H₅⁴⁺ as an irregular planar cluster, lowest π state: a lower bound from the local energy of a combination of Slater functions

An electron moves around these fixed nuclei, with positions (x, y, z) in bohr:
  1: charge 1 at (0.1, 0.6, 0)
  2: charge 1 at (−1.2, −1.2, 0)
  3: charge 1 at (1, −1.3, 0)
  4: charge 1 at (−1.7, 1, 0)
  5: charge 1 at (1.8, 0.9, 0)
E is the lowest level that is odd in z. In atomic units, without the constant repulsion between the nuclei, H = −∇²/2 + V, where V is the sum over the nuclei of −(charge)/(distance from the nucleus). The lowest such state is χ = z times a positive function, as it has no nodes beyond those that its symmetry forces. Since ∇²χ = 0, ∇²(χf) = χΔf, where Δf = ∇²f + 2∇χ·∇f/χ.
A variational calculation with many Gaussians gives E ≈ −1.5350 (computed). The task is to prove a lower bound without a basis set.

Terms that are alike share a coefficient, and are written as sums:
  Σ is over all the nuclei
  Σ_A is over nucleus 1
  Σ_D is over nucleus 4
  Σ_F is over nucleus 5
  Σ_K is over the pair (1, 5), 1.7 apart
  Σ_L is over the pair (1, 4), 1.8 apart
  Σ_M is over the pair (1, 3), 2.1 apart
  Σ_N is over the pair (1, 2), 2.2 apart
  Σ_O is over the pair (2, 3), 2.2 apart
Inside a sum, a is the electron's distance from the first nucleus and b from the second. So |∇a| = 1 and Δa = 4/a, and c = ∇a·∇b is the cosine of the angle between the directions to the two nuclei. Also r² = x² + y² + z².

For a positive function P, which may have cusps but no kink across a surface, the local energy of φ = χP is
  W = Hφ/φ = V − ΔP/(2P).
For any state ψ of this symmetry, integration by parts gives ⟨ψ|H − W|ψ⟩ = ∫|∇ψ − ψ∇φ/φ|²/2 ≥ 0, so E ≥ inf W (Barta's inequality). If P is a linear combination of fixed functions, W ≥ a given bound is one linear constraint on the coefficients for each point, so the best bound comes from linear programs, and needs no integrals. Only a few constraints are active. Adding a multiple of f to P changes W at the rate ((V − W)f − Δf/2)/P. The sum of these rates, weighted by the active constraints' Lagrange multipliers, is the rate at which the best bound starts to change, so it gives the coefficient's sign. The exception is an f that outgrows P far away, as a negative coefficient would then make P negative. Limits are for ε → 0⁺. Where W diverges, the constraint is that its leading coefficient is not negative, and the rates are those of that coefficient. The rates use the printed coefficients. Multipliers and optimized values are only computed. The multipliers add up to 1, apart from those where W diverges, and negligible ones are left out. “Proved” means that P > 0 and W ≥ the bound were verified for all configurations by interval arithmetic on boxes, with 1/r as a coordinate far away, and with each pole bounded through its coefficient. Proved bounds are rounded down, and the gaps and their percentages come from the bounds and E as printed.

Far away, W tends to −k²/2 if P falls off as exp(−kr), so the bound can only approach E if k ≤ √(−2E) ≈ 1.75. Start with equal orbitals on all the nuclei, P = Σ(exp(−1.4a)). At a nucleus, W has a pole with coefficient 2.8/P minus the charge. For one nucleus of each kind:
  nucleus 1: P ≈ 1.262, coefficient 1.219
  nucleus 2: P ≈ 1.139, coefficient 1.458
  nucleus 3: P ≈ 1.143, coefficient 1.450
  nucleus 4: P ≈ 1.133, coefficient 1.471
  nucleus 5: P ≈ 1.140, coefficient 1.456
No pole is negative, and E ≥ −2.14 is proved, which leaves a gap of 0.61 to the computed E. W is lowest at (−0.1, −0.5, 0), 1.1 from nucleus 1, which is constraint (1).

Each new term comes from a scan of simple ones, with exponents and constants sized from the variational calculation. Every candidate in turn is added, with all the coefficients roughly optimized, and is set aside if that fails or makes them very large. One of the rest is picked by how close its bound comes to the computed E, with a penalty for a long formula. The other candidates shown are sampled afterwards, favouring those that gain, but leaving out any that beat it or nearly tie. Pairs of the candidates shown are tried too, though some may be skipped. A pair is kept only if it looks clearly better than those tried that include the term picked and have no tiny coefficient. The search also tries dropping a term that it added earlier. These tries are reported only when they are adopted.

Round 1. About 210 candidates are tried for a term βf, including these:
  f = Σ_F(a exp(−1.4a)), Δf = Σ_F((4/a − 8.4 + 1.96a) exp(−1.4a)). It outgrows P far away, so β ≥ 0.
  f = Σ_N(ab exp(−2a − 2b)), Δf = Σ_N((4a/b + 4b/a − 12a − 12b + 2c + 8ab − 4ac − 4bc + 8abc) exp(−2a − 2b)).
  f = exp(−2√(3 + r²)), Δf = (4r²/(3 + r²) + 2r²/((3 + r²)√(3 + r²)) − 10/√(3 + r²)) exp(−2√(3 + r²)).
  f = Σ_A(exp(−1.4a)), Δf = Σ_A((1.96 − 5.6/a) exp(−1.4a)).
  f = y² exp(−1.4√(10 + r²))/(10 + r²), Δf = (2/(10 + r²) − 12.6y²/((10 + r²)√(10 + r²)) − 18y²/(10 + r²)² + 1.96r²y²/(10 + r²)² + 7r²y²/((10 + r²)²√(10 + r²)) + 8r²y²/(10 + r²)³) exp(−1.4√(10 + r²)).
  f = Σ_L(exp(−2a − 2b)), Δf = Σ_L((−8/a − 8/b + 8 + 8c) exp(−2a − 2b)).
  f = x² exp(−1.4√(3 + r²))/(3 + r²), Δf = (2/(3 + r²) − 12.6x²/((3 + r²)√(3 + r²)) − 18x²/(3 + r²)² + 1.96r²x²/(3 + r²)² + 7r²x²/((3 + r²)²√(3 + r²)) + 8r²x²/(3 + r²)³) exp(−1.4√(3 + r²)).
With all the coefficients optimized again:
  f | rate at (1) | best β | bound
  Σ_F(a exp(−1.4a)) | −0.10 | no gain (meaning under about 1% of what is left to gain)
  Σ_N(ab exp(−2a − 2b)) | 0.057 | 10 | −2.00
  exp(−2√(3 + r²)) | 0.064 | 32 | −1.80
  Σ_A(exp(−1.4a)) | 0.13 | 1.3 | −2.09
  y² exp(−1.4√(10 + r²))/(10 + r²) | −0.0011 | −10 | −2.12
  Σ_L(exp(−2a − 2b)) | −0.0042 | −1.6 | −2.13
  x² exp(−1.4√(3 + r²))/(3 + r²) | −0.039 | −0.91 | −2.10
Keep exp(−2√(3 + r²)), so that P = Σ(exp(−1.4a)) + β exp(−2√(3 + r²)).
With β = 30, E ≥ −1.8 is proved, which leaves a gap of 0.27.
At the optimum, the active constraint is:
  (1) (1.4, −0.1, 0), 1.1 from nucleus 5: multiplier 1

Round 2. About 210 candidates are tried for a term γf, including these:
  f = Σ_F(exp(−2a)), Δf = Σ_F((4 − 8/a) exp(−2a)).
  f = x² exp(−1.4√(3 + r²))/(3 + r²).
  f = Σ_A(exp(−1.4a)).
  f = Σ_L(exp(−0.7a − 1.4b)), Δf = Σ_L((−2.8/a − 5.6/b + 2.45 + 1.96c) exp(−0.7a − 1.4b)).
  f = y² exp(−1.4√(3 + r²))/(3 + r²), Δf = (2/(3 + r²) − 12.6y²/((3 + r²)√(3 + r²)) − 18y²/(3 + r²)² + 1.96r²y²/(3 + r²)² + 7r²y²/((3 + r²)²√(3 + r²)) + 8r²y²/(3 + r²)³) exp(−1.4√(3 + r²)).
  f = Σ_K(exp(−0.28a − 1.12b)), Δf = Σ_K((−1.12/a − 4.48/b + 0.0784(17 + 8c)) exp(−0.28a − 1.12b)).
With all the coefficients optimized again:
  f | rate at (1) | best γ | bound
  Σ_F(exp(−2a)) | 0.059 | 0.77 | −1.785
  x² exp(−1.4√(3 + r²))/(3 + r²) | 0.030 | 2.9 | −1.715
  Σ_A(exp(−1.4a)) | −0.048 | −0.38 | −1.779
  Σ_L(exp(−0.7a − 1.4b)) | −0.0066 | no gain
  y² exp(−1.4√(3 + r²))/(3 + r²) | −0.0097 | −2.6 | −1.773
  Σ_K(exp(−0.28a − 1.12b)) | 0.11 | 0.20 | −1.783
Keep x² exp(−1.4√(3 + r²))/(3 + r²), so that P = Σ(exp(−1.4a)) + β exp(−2√(3 + r²)) + γx² exp(−1.4√(3 + r²))/(3 + r²).
With γ = 3 and β = 30, E ≥ −1.716 is proved, which leaves a gap of 0.18.
At the optimum, the active constraints are:
  (1) (−0.1, −1.4, 0), 1.1 from nuclei 2 and 3: multiplier 0.72
  (2) (1.4, −0.1, 0), 1.1 from nucleus 5: multiplier 0.28

Round 3. About 210 candidates are tried for a term δf, including these:
  f = Σ_L((b² − a²) exp(−2b)), Δf = Σ_L((8a²/b − 16b − 4a² + 8ac + 4b²) exp(−2b)).
  f = Σ_O(exp(−1.12a − 0.28b)), Δf = Σ_O((−4.48/a − 1.12/b + 0.0784(17 + 8c)) exp(−1.12a − 0.28b)).
  f = Σ_D(a exp(−1.4a)), Δf = Σ_D((4/a − 8.4 + 1.96a) exp(−1.4a)). It outgrows P far away, so δ ≥ 0.
  f = Σ_M(exp(−1.4a)/(5 + b)), Δf = Σ_M((−5.6/(a(5 + b)) + 1.96/(5 + b) − 4/(b(5 + b)²) + 2.8c/(5 + b)² + 2/(5 + b)³) exp(−1.4a)).
  f = Σ_M((b² − a²) exp(−2b)), Δf = Σ_M((8a²/b − 16b − 4a² + 8ac + 4b²) exp(−2b)).
With all the coefficients optimized again:
  f | rates at (1), (2) | weighted sum | best δ | bound
  Σ_L((b² − a²) exp(−2b)) | −0.0098, −0.016 | −0.012 | no gain
  Σ_O(exp(−1.12a − 0.28b)) | 0.21, −0.031 | 0.14 | 0.22 | −1.697
  Σ_D(a exp(−1.4a)) | −0.061, −0.043 | −0.056 | no gain
  Σ_M(exp(−1.4a)/(5 + b)) | −0.0071, −0.0034 | −0.0061 | −1.2 | −1.708
  Σ_M((b² − a²) exp(−2b)) | 0.24, 0.52 | 0.32 | 0.088 | −1.692
Keep Σ_M((b² − a²) exp(−2b)), so that P = Σ(exp(−1.4a)) + β exp(−2√(3 + r²)) + γx² exp(−1.4√(3 + r²))/(3 + r²) + δ Σ_M((b² − a²) exp(−2b)).
With δ = 0.08, γ = 2.8 and β = 20, E ≥ −1.696 is proved, which leaves a gap of 0.16.

So far, P = Σ(exp(−1.4a)) + 20 exp(−2√(3 + r²)) + 2.8x² exp(−1.4√(3 + r²))/(3 + r²) + 0.08 Σ_M((b² − a²) exp(−2b))
gives E ≥ −1.696. The gap is 10% of the binding energy, −E.

The search went further, and tried other values of k. Those steps are left out, as each gained little or was not proved, but they did lead to a better bound. The best one proved is E ≥ −1.679, which leaves a gap of 0.14, and comes from
  P = Σ(exp(−1.4a)) + 20 exp(−2√(3 + r²)) + 4x² exp(−1.4√(3 + r²))/(3 + r²) + 0.08 Σ_M((b² − a²) exp(−2b)) − 23x² exp(−2√(10 + r²)).